Bazley's bounds for two electrons on a 3-sphere

Two electrons on the surface of a 3-sphere in ℝ⁴ have H = −½(∇₁² + ∇₂²) + V, with V = 5/r along the chord r, for unit radius. For a radius of 5 bohr the energy is E/25 hartree. E is the lowest level of symmetry ¹S, whose states are functions of r alone.

Bounds are rounded outwards (lower ones down, upper ones up). Gaps and other percentages come from the printed numbers.

Write the state as f(r) times the free state with orbital momenta 0 and 0. On f, H = K + V, and means ⟨…⟩ have the weight r²(4 − r²)^(1/2) on [0, 2]. Here Krᵏ = ¼k(k + 4) rᵏ − k(k + 1) rᵏ⁻², so Kr² = −6 + 3r² and Kr⁴ = −20r² + 8r⁴. ⟨Krᵏ⟩ = 0 and ⟨r⟩ = μ = (64/15)/π ≈ 1.358122 give ⟨r⁻¹⟩ = (5/8)μ, ⟨r²⟩ = 2, ⟨r³⟩ = (16/7)μ, ⟨r⁴⟩ = 5, ⟨r⁵⟩ = (128/21)μ, ⟨r⁶⟩ = 14, ⟨r⁷⟩ = (4096/231)μ, ⟨r⁸⟩ = 42 and ⟨r⁹⟩ = (163840/3003)μ.

K has eigenfunctions f₀ = 1, f₁ = 1 − (1/2)r² and f₂ = 1 − (4/3)r² + (1/3)r⁴, at 0, 3 and 8, and ⟨f₁²⟩ = ⟨1 − r² + (1/4)r⁴⟩ = 1 − 2 + 5/4 = 1/4 and ⟨f₂²⟩ = ⟨1 − (8/3)r² + (22/9)r⁴ − (8/9)r⁶ + (1/9)r⁸⟩ = 1 − 16/3 + 110/9 − 112/9 + 14/3 = 1/9. If P projects on the first n, Schwarz's inequality gives Bazley's V ≥ P(PV⁻¹P)⁻¹P. K plus this smaller operator is an n × n matrix with all other levels untouched, so its levels are lower bounds. V⁻¹ = r/5 needs
⟨f₀|r|f₀⟩ = ⟨r⟩ = μ
⟨f₀|r|f₁⟩ = ⟨r − (1/2)r³⟩ = μ − (8/7)μ = −(1/7)μ
⟨f₁|r|f₁⟩ = ⟨r − r³ + (1/4)r⁵⟩ = μ − (16/7)μ + (32/21)μ = (5/21)μ
⟨f₀|r|f₂⟩ = ⟨r − (4/3)r³ + (1/3)r⁵⟩ = μ − (64/21)μ + (128/63)μ = −(1/63)μ
⟨f₁|r|f₂⟩ = ⟨r − (11/6)r³ + r⁵ − (1/6)r⁷⟩ = μ − (88/21)μ + (128/21)μ − (2048/693)μ = −(5/99)μ
⟨f₂|r|f₂⟩ = ⟨r − (8/3)r³ + (22/9)r⁵ − (8/9)r⁷ + (1/9)r⁹⟩ = μ − (128/21)μ + (2816/189)μ − (32768/2079)μ + (163840/27027)μ = (15/143)μ.
Normalized, V⁻¹ ≈ [[0.2716, −0.07761, −0.01293], [−0.07761, 0.2587, −0.08231], [−0.01293, −0.08231, 0.2564]], which is inverted before rounding.
n = 1 gives the level 5/(μ) ≈ 3.682, but f₁ stays at 3, so only E ≥ 3.
For n = 2, inverting and adding K gives [[4.027, 1.208], [1.208, 7.228]], with lowest eigenvalue 5.6275 − √(1.6005² + 1.208²) ≈ 3.622 < 8, so E ≥ 3.622.
For n = 3, inverting and adding K gives [[4.129, 1.453, 0.675], [1.453, 7.817, 1.619], [0.675, 1.619, 12.454]], with lowest eigenvalue 3.624 < 15, so E ≥ 3.623.

From above, ⟨1/r − (1/2)r⟩ = (5/8)μ − (1/2)μ = (1/8)μ and ⟨1/r − r + (1/4)r³⟩ = (5/8)μ − μ + (4/7)μ = (11/56)μ give the Ritz matrix [[4.244, 1.698], [1.698, 8.335]], with lowest eigenvalue 6.2895 − √(2.0455² + 1.698²) ≈ 3.631. Here are the bounds on E, with gaps relative to V's shift of this level, about 3.63.
n | lower | upper | gap
1 | 3.000 | 4.245 | 34%
2 | 3.6220 | 3.6315 | 0.26%
4 | 3.6245 | 3.6270 | 0.069%
8 | 3.62574 | 3.62627 | 0.015%
16 | 3.62606 | 3.62618 | 0.0033%
32 | 3.626140 | 3.626168 | 0.00077%
The last step divides the gap by 0.0033/0.00077 ≈ 4.3 ≈ 2^2.1, and 91% of the rest is the lower bound's, measured from the middle of the final enclosure. Even functions miss the cusp f′(0)/f(0) = 5/2. Inner projections and Rayleigh–Ritz on 6 powers of r, odd ones included (20 ms), give 3.62616551227 ≤ E ≤ 3.62616551230.